Ground-state energy in 10 dimensions of matter with the Gaussian core exp(−4r²)

Identical classical particles lie in 10 dimensions at mean density 1, with the pair energy v(r) = exp(−4r²). Bound e₀, the infimum of the energy per particle e over all periodic configurations, with any cell and any number of particles in it.

Bounds are rounded outwards (lower ones down, upper ones up). Gaps come from the printed bounds, and shares of the slack are rounded so that they add up.

Write v = s + w with s ≥ 0 and ŵ ≥ 0. This Gaussian has v̂(0) = (π/4)⁵ = 0.2988, less than v(0) = 1, so take s = v and w = 0. Poisson summation gives
e = b + ½ Σ n s(r) + ½ Σ m ŵ(k),
where n is the mean number of partners at distance r, m ≥ 0 is the Bragg intensity at |k| > 0 (1 for each reciprocal vector of a lattice), and transforms use exp(−2πik·x). Both sums are nonnegative, as in Onsager's argument, so e₀ ≥ b = [ŵ(0) − w(0)]/2 = 0.

Crystals, with the nonzero sum taken over all shells and its tail bounded:
crystal | first two r (n) | ½ Σ n s | first two k (m) | e, at most
D₁₀⁺ | 1.414 (180), 1.581 (512) | 0.042044 | 1.414 (180), 1.581 (512) | 0.04205
D₁₀ | 1.32 (180), 1.866 (3380) | 0.08656 | 1.072 (20), 1.516 (180) | 0.08656
A₁₀ | 1.254 (110), 1.774 (1980) | 0.10498 | 1.075 (22), 1.442 (110) | 0.10498
D₁₀* | 1.072 (20), 1.516 (180) | 0.116005 | 1.32 (180), 1.866 (3380) | 0.11601
A₁₀* | 1.075 (22), 1.442 (110) | 0.12766 | 1.254 (110), 1.774 (1980) | 0.12766
ℤ¹⁰ | 1 (20), 1.414 (180) | 0.21650 | 1 (20), 1.414 (180) | 0.21650

The sums can't both be small. For any radial Schwartz function g, Σ n g(r) − Σ m ĝ(k) = ĝ(0) − g(0), so g ≤ s and ĝ ≥ −ŵ give Cohn and Kumar's bound e₀ ≥ b + [ĝ(0) − g(0)]/2. One shell, the same in r and k, satisfies this identity for every cubic in x = πr² times e⁻ˣ if 2x² − 21x + 42 = 0 and n = m = eˣ/((2/5)x − 1). The larger root is x = 7.812, so r = 1.5769 and n = 1162. A cubic can thus gain at most (1162/2)(4.791×10⁻⁵ + 0), which rounds up to 0.0279. With x = πr² and y = πk², the transform takes x, x², x³ times e⁻ˣ to 5 − y, 30 − 12y + y², 210 − 126y + 21y² − y³ times e⁻ʸ. So
g = (0.0545 + 0.00682x + 0.00511x² − 0.000636x³) e⁻ˣ has
ĝ = (0.10834 + 0.011996y − 0.008246y² + 0.000636y³) e⁻ʸ.
Interval arithmetic proves both inequalities for this pair, which gains 0.02692: e₀ ≥ 0.026.

Optimized polynomials, verified in the same way. Gaps are relative to the upper bound. The shells (uncertified) are the first with a weight over 0.001 in the relaxed optimum, the cheapest n, m ≥ 0 that obey Poisson's formula to that degree. No configuration need have them.
degree | r (n) | k (m) | lower bound | gap | seconds
3 | 1.577 (1162) | 1.577 (1162) | 0.0278 | 34% | 0.04
7 | 1.521 (723), 2.152 (1.64×10⁴) | 1.521 (723), 2.153 (16425) | 0.03469 | 18% | 0.05
11 | 1.509 (649), 2.086 (10338) | 1.509 (649), 2.086 (10338) | 0.03616 | 14% | 0.06
19 | 1.505 (626), 2.062 (8640) | 1.505 (626), 2.062 (8640) | 0.03662 | 13% | 0.1
31 | 1.505 (624), 2.06 (8465) | 1.504 (624), 2.06 (8465) | 0.03666 | 13% | 0.2
So 0.03666 ≤ e₀ ≤ 0.04205.

On the D₁₀⁺ crystal, the slack n (s − g)/2 or m (ŵ + ĝ)/2 of the last g is shared as 40.1% at r = 1.414, 16.9% at r = 1.581, 2.2% at r = 2, 23.6% at k = 1.414, 11.6% at k = 1.581, 2.0% at k = 2 and 3.6% farther out.